A Delsarte–Yudin test of the harmonic frame {0, 1, 3, 7, 9, 10} modulo 20 as a ground state of −ln r on ℂP⁵

N = 20 pure states of a system with 6 levels act as classical particles. Unit vectors x and y have the distance r = √(1 − |⟨x,y⟩|²). The energy E sums −ln r over all 190 pairs, and E₀ is its minimum. The candidate is the states with amplitudes ω^(ja)/√6, where ω = exp(2πi/20), a runs over 0, 1, 3, 7, 9, 10, and j = 0, …, 19.

Bounds are rounded outwards (lower ones down, upper ones up). Unlike other decimals, differences from a bound (also as percentages) use its printed value, and shares of the slack are rounded so that they add up.

Among the a, the differences 1, 2, …, 10 modulo 20 occur 2, 2, 2, 1, 0, 2, 2, 1, 2, 2 times. So |Σ ω^(ja)|² = 5, 9, 5, 1, 0, 9, 5, 1, 5, 4 for j = 1, …, 10, and dividing by 36 gives the squared overlaps.

With t = |⟨x,y⟩|², a pair has f(t) = −½ ln(1 − t). The zonal polynomials of ℂP⁵ are P₁ = (6t − 1)/5, P₂ = (28t² − 14t + 1)/15, P₃ = (120t³ − 108t² + 24t − 1)/35, … Decimals are calculated from unrounded values, and then rounded.
t | partners n | f | P₁ | P₂ | P₃
0 | 2 | 0 | −1/5 | 1/15 | −1/35
1/36 | 4 | 0.014085 | −1/6 | 41/972 | −23/1944
1/9 | 1 | 0.058892 | −1/15 | −17/1215 | 121/8505
5/36 | 8 | 0.074766 | −1/30 | −131/4860 | 1111/68040
1/4 | 4 | 0.14384 | 1/10 | −1/20 | 1/280
So E/N = ½ Σ n f = 0.64436. The candidate's structure factors S_k = 1 + Σ n P_k are S₁ = 0, S₂ = 212/243, S₃ = 598/567, so it's a 1-design. Any configuration's S_k are sums of squares, and for h = Σ c_k P_k,
2E/N = 20c₀ − h(1) + Σ n (f − h) + Σ_(k≥1) c_k S_k.
A bound needs h ≤ f and c₁, c₂, … ≥ 0.

With S₁ = 0 the 19 partners have the mean t = 7/57, so Jensen's inequality suggests a tangent there. At t = 7/57, f = 0.065514 and f′ = 0.57, so the tangent is h = 0.090514 + 0.475 P₁. The slack f − h = (t − 7/57)² f⁽²⁾(ξ)/2 is nonnegative, like every derivative of f. Hence E₀/N ≥ (20c₀ − h(1))/2 ≈ (20 × 0.090514 − 0.56551)/2, and
0.6223 ≤ E₀/N ≤ 0.6444.

These bounds differ by 0.0221, which is 7.2% of the 0.306 saved over random positions. Of the slack, 20.4% comes from t = 0, 24.9% from t = 1/36, 0.1% from t = 1/9, 1.6% from t = 5/36 and 53.0% from t = 1/4. The candidate is not a ground state: numerical descent reaches a verified E/N ≤ 0.6225, which is below the candidate's E/N by 0.0219, or 99% of the gap. So 0.6223 ≤ E₀/N ≤ 0.6225.